Quantum free energy of scalar vibrations on the corner-sharing octahedral lattice with two types of bond at T = 1/10

The infinite corner-sharing octahedral lattice has sites A, B and C in each cell (r₁,r₂,r₃). With a bare letter meaning cell 0, the bonds of type 1 are the translates of A–B, A–B(−1,0,0), A–B(0,0,−1), A–B(−1,0,−1), A–C, A–C(0,−1,0), A–C(0,0,−1), A–C(0,−1,−1), B–C(1,0,0) and B–C(0,−1,0); those of type 2 are the translates of B–C and B–C(1,−1,0). Each site has one displacement u, with mass 1 on A and 4 on B, C. Bonds have energy ½κ(u − u′)², with κ = 2 on type 1 and 1 on type 2. With ħ and Boltzmann's constant 1, bound W, the excess of the quantum over the classical free energy per mode.

Bounds are rounded outwards (lower ones down, upper ones up), and the gaps between them come from the printed numbers. The factor by which the site weights grow is rounded up to a multiple of 1/2.

W is the mean of g = T ln(sinh y/y), y = 5√x, over the eigenvalues x = ω² of D, the matrix of force constants with each row divided by the mass of its site. As a sum of T ln(1 + x/ν²) over Matsubara frequencies ν, g(x) has derivatives of alternating sign. The absolute entries of D map the site weights (6, 1, 1) to (112, 17, 17), at most 19 times as much, so x ≤ 19.

Site A has eight springs of 2 to mass 4, so Dᵢᵢ = 16 and (D²)ᵢᵢ = 16² + 8×1 = 264.
Each of the two sites B and C has two springs of 2 to mass 4, four springs of 2 to mass 1 and two springs of 1 to mass 4, so Dᵢᵢ = 7/2 and (D²)ᵢᵢ = (7/2)² + 2×1/4 + 4×1 + 2×1/16 = 135/8.

For k = 0, 1, …, the moments mₖ = ⟨xᵏ⟩ begin 1, 23/3, 397/4, 37159/24, 1621793/64, 161194249/384, 3573278201/512. The means of (19 − x)xᵏ begin 34/3, 557/12, 8099/24, 782789/192, 23690153/384.

A Gauss, Radau or Lobatto rule replaces the spectrum by a few weighted nodes with the same moments up to order K, fixing none, one or both ends of x's range as nodes. The others are the roots of a polynomial that is orthogonal under the weight which vanishes at those ends. The rule integrates a Hermite interpolant of g, whose remainder has one sign, so rules with a node at 0 give lower bounds and the others upper bounds.
K = 1: Lobatto gives (34/57) g(0) + (23/57) g(19), so W ≥ 0.727.
   Gauss gives g(23/3), so W ≤ 1.053.
K = 2: Radau gives 0.4078 g(0) + 0.5922 g(1191/92), so W ≥ 0.853.
   Radau gives 0.7604 g(557/136) + 0.2396 g(19) ≈ 0.541 + 0.432, so W ≤ 0.973.
K = 3: Lobatto gives 0.2605 g(0) + 0.5443 g(7.270) + 0.1952 g(19) ≈ 0 + 0.554 + 0.352, so W ≥ 0.906.
   Gauss, from the roots of 5828x² − 113382x + 290833, gives 0.6541 g(3.040) + 0.3459 g(16.41) ≈ 0.383 + 0.573, so W ≤ 0.956.
K = 4: Radau, from the roots of x² − 20.107x + 58.346, gives 0.05901 g(0) + 0.6077 g(3.517) + 0.3333 g(16.59) ≈ 0 + 0.3917 + 0.5552, so W ≥ 0.9469.
   Radau, from the roots of 1282576x² − 23456720x + 57879423, gives 0.63998 g(2.9402) + 0.2890 g(15.35) + 0.07100 g(19) ≈ 0.36682 + 0.46013 + 0.12794, so W ≤ 0.9549.

Gaps are relative to the last row's midpoint, W ≈ 0.952, and some odd K are skipped.
K | W ≥ | W ≤ | gap/W
5 | 0.9482 | 0.9528 | 0.48%
6 | 0.9496 | 0.9523 | 0.28%
7 | 0.9508 | 0.9521 | 0.14%
8 | 0.95143 | 0.95202 | 0.062%
10 | 0.95162 | 0.95183 | 0.022%
12 | 0.951719 | 0.951796 | 0.0081%
14 | 0.951753 | 0.951777 | 0.0025%
16 | 0.951758 | 0.951771 | 0.0014%
These rules and 16 exact moments took 0.2 s. The Wigner–Kirkwood series begins with about 3.194 − 34.46 + 853.3 − 26187 ≈ −25365, with growing terms. Over a range of T, K = 8 gives:
T | W ≥ | W ≤
2/5 | 0.561516 | 0.561518
1/5 | 0.777140 | 0.777233
1/10 | 0.95143 | 0.95202
1/20 | 1.0727 | 1.0741
1/40 | 1.1505 | 1.1524

Doubling the mass of every B changes the moments to 1, 85/12, 4543/48, 143381/96, 194935/8, …, and K = 16 then gives 0.875279 ≤ W′ ≤ 0.875288. The reduced isotopic partition-function ratio r per B has ln r = 3(W − W′)/T, so 2.29410 ≤ ln r ≤ 2.29476, where Bigeleisen and Mayer's first-order formula gives 7.29.